Order of two Bloch levels at Γ in a tetragonal lattice with space group P4₃2₁2

A particle in the infinite continuum has H = −∇² + V, with

V = −0.3 C₁ − 0.3 C₂ − 0.3 C₃
C₁ = cos x cos y
C₂ = sin x cos z − sin x sin z + sin y cos z + sin y sin z
C₃ = sin 2x sin y + sin x sin 2y

The coordinates are the phases bᵢ·r of the cell's reciprocal basis, so ∇² = ∂x² + ∂y² + 1.5∂z², with energies in units of ħ²b₁²/2m. Reciprocal vectors G = (h, j, l) have integer entries, and |G|² = h² + j² + 1.5l².

At Bloch vector k = (0, 0, 0), sector A is odd under (x, y, z) → (−x, −y, z + π) and (−x + π, y + π, −z + 3π/2). Sector B is even under (y, x, −z), and odd under (−x + π, y + π, −z + 3π/2). Bound their lowest levels, E_A and E_B, and Δ = E_B − E_A.

Bounds are rounded outwards (lower ones down, upper ones up), and each term in a sum's upper bound is rounded up. Percentages, and bounds on Δ for this V, come from the printed numbers.

Term by term V ≥ −(0.3×1 + 0.3×4 + 0.3×2) = −2.1, and subdividing the cell proves V ≥ v = −1.06.

Sector A has symmetrized waves of kinetic energy 1, 1.5, 2, …, of which ten are needed.

function | kinetic energy t | mean square
f₁ = sin y | 1 | 1/2
f₂ = cos z + sin z | 1.5 | 1
f₃ = sin x cos y | 2 | 1/4
f₄ = cos(x + y) cos z + cos(x − y) sin z | 3.5 | 1/2
f₅ = cos(x + y) sin z + cos(x − y) cos z | 3.5 | 1/2
f₆ = sin 2x | 4 | 1/2
f₇ = cos x sin 2y | 5 | 1/4
f₈ = cos 2y cos z + cos 2y sin z | 5.5 | 1/2
f₉ = sin 2x cos 2y | 8 | 1/4
f₁₀ = sin x cos 3y | 10 | 1/4

C₁f₁ = (1/2) f₇
C₂f₁ = (1/2) f₂ − (1/2) f₄ + (1/2) f₅ − (1/2) f₈
C₃f₁ = (1/2) f₃ + (1/2) f₆ − (1/2) f₉ − (1/2) f₁₀
Vf₁ = −0.15 f₂ − 0.15 f₃ + 0.15 f₄ − 0.15 f₅ − 0.15 f₆ − 0.15 f₇ + 0.15 f₈ + 0.15 f₉ + 0.15 f₁₀

So f₁ has energy θ = 1, and squared couplings (after normalization) w₂ = 0.15²×2 = 0.045, w₃ = 0.15²/2 = 0.01125, w₄ = 0.15² = 0.0225, w₅ = 0.15² = 0.0225, w₆ = 0.15² = 0.0225, w₇ = 0.15²/2 = 0.01125, w₈ = 0.15² = 0.0225, w₉ = 0.15²/2 = 0.01125 and w₁₀ = 0.15²/2 = 0.01125. W = V − v is nonnegative with mean 1.06 in f₁, so Cauchy–Schwarz gives W ≥ |Wf₁⟩⟨Wf₁|/⟨f₁, Wf₁⟩ (Aronszajn). This rank-one term lifts the lowest level of −∇² + v from −0.06 to at least E, for any E between that and the next level, 0.44, at which Σ w/(t + v − E) ≤ 1.06²/(E + 0.06) − 1.06. At E = 0.4 the left side is 0.045/0.04 + 0.01125/0.54 + 0.045/2.04 + 0.0225/2.54 + 0.01125/3.54 + 0.0225/4.04 + 0.01125/6.54 + 0.01125/8.54 ≤ 1.125 + 0.021 + 0.023 + 0.009 + 0.004 + 0.006 + 0.002 + 0.002 = 1.192 and the right is at least 1.382, so E_A ≥ 0.4. V averages 0 in f₂, so f₁ + u f₂ has energy (1 − 0.6 u + 3 u²)/(1 + 2 u²), and u = 0.26 gives E_A ≤ 0.93.

Sector B starts at t = 1, 2, 2.5, …, of which seven are needed.

function | t | mean square
g₁ = cos x + cos y | 1 | 1
g₂ = sin x sin y | 2 | 1/4
g₃ = sin(x + y) cos z − sin(x − y) sin z | 3.5 | 1/2
g₄ = cos 2x cos y + cos x cos 2y | 5 | 1/2
g₅ = sin 2x cos z − sin 2x sin z + sin 2y cos z + sin 2y sin z | 5.5 | 1
g₆ = sin 2x sin 2y | 8 | 1/4
g₇ = sin 3x sin y + sin x sin 3y | 10 | 1/2

C₁g₁ = (1/2) g₁ + (1/2) g₄
C₂g₁ = g₃ + (1/2) g₅
C₃g₁ = g₂ + g₆ + (1/2) g₇
Vg₁ = −0.15 g₁ − 0.3 g₂ − 0.3 g₃ − 0.15 g₄ − 0.15 g₅ − 0.3 g₆ − 0.15 g₇

Here θ = 1 − 0.15 = 0.85, and w₂ = 0.3²/4 = 0.0225, w₃ = 0.3²/2 = 0.045, w₄ = 0.15²/2 = 0.01125, w₅ = 0.15² = 0.0225, w₆ = 0.3²/4 = 0.0225 and w₇ = 0.15²/2 = 0.01125. Now W has mean 0.91, and E = 0.72 lies between −0.06 and 0.94. The sum is 0.0225/0.22 + 0.045/1.72 + 0.01125/3.22 + 0.0225/3.72 + 0.0225/6.22 + 0.01125/8.22 ≤ 0.103 + 0.027 + 0.004 + 0.007 + 0.004 + 0.002 = 0.147, against 0.91²/0.78 − 0.91 ≥ 0.151, so E_B ≥ 0.72. V averages 0 in g₂, so g₁ + u g₂ has energy (0.85 − 0.15 u + 0.5 u²)/(1 + 0.25 u²), and u = 0.26 gives E_B ≤ 0.84.

So far −0.21 ≤ Δ ≤ 0.44, which leaves the order open. Now let P project on a sector's n functions of least kinetic energy, listed above or not. Ritz's upper bound ignores the rest. Schur's lower bound keeps the couplings to them, but lowers V to −1.06 among them. Aronszajn's lowers W = V + 1.06 ≥ 0 to WP(PWP)⁻¹PW, and also bounds the second level, which Temple's inequality needs.

sector | n | Ritz (upper) | Schur | Aronszajn | Temple | (upper − best lower)/splitting | time
A | 1 | 1.00 | 0.36 | 0.40 | no bound | 793% | 4 ms
A | 3 | 0.913 | 0.860 | 0.863 | 0.656 | 66% | 4 ms
A | 7 | 0.897 | 0.870 | 0.871 | 0.762 | 34% | 5 ms
A | 16 | 0.8799 | 0.8759 | 0.8759 | 0.8405 | 5.3% | 7 ms
A | 38 | 0.876479 | 0.876437 | 0.876438 | 0.875724 | 0.054% | 11 ms
A | 87 | 0.87644088 | 0.87644056 | 0.87644057 | 0.87643027 | 0.00041% | 24 ms
B | 1 | 0.85 | 0.71 | 0.72 | 0.16 | 172% | 5 ms
B | 3 | 0.830 | 0.787 | 0.789 | 0.718 | 54% | 4 ms
B | 7 | 0.8060 | 0.8000 | 0.8001 | 0.7691 | 7.8% | 5 ms
B | 16 | 0.800880 | 0.800783 | 0.800784 | 0.799908 | 0.13% | 6 ms
B | 38 | 0.80079210 | 0.80079128 | 0.80079128 | 0.80077514 | 0.0011% | 9 ms

Hence −0.07564960 ≤ Δ ≤ −0.07564847, and B is lower. Among all the levels at this k (uncertified), E_A is shared by bands 3 and 4 and E_B is band 2.

First-order perturbation theory gives Δ = −0.15. Second order gives 1 − 0.045/0.5 − 0.01125/1 − 0.045/2.5 − 0.0225/3 − 0.01125/4 − 0.0225/4.5 − 0.01125/7 − 0.01125/9 ≈ 0.8626 for A, which is provably too low, by about 18% of |Δ|. For B it gives 0.85 − 0.0225/1 − 0.045/2.5 − 0.01125/4 − 0.0225/4.5 − 0.0225/7 − 0.01125/9 ≈ 0.7972, which is provably too low, by about 4.7% of |Δ|.

By Hellmann–Feynman, ⟨C⟩ is a level's slope in that term's amplitude. Every term has mean 0 in f₁. The means in the converged states are uncertified, and the last column is proved.

term | mean in state A | in g₁ | in state B | Δ without the term
C₁ | 0.03 | 1/2 | 0.50 | [0.0672, 0.0673]
C₂ | 0.58 | 0 | 0.15 | [−0.151, −0.150]
C₃ | 0.14 | 0 | 0.16 | [−0.0725, −0.0724]

Removing C₁ reverses the order.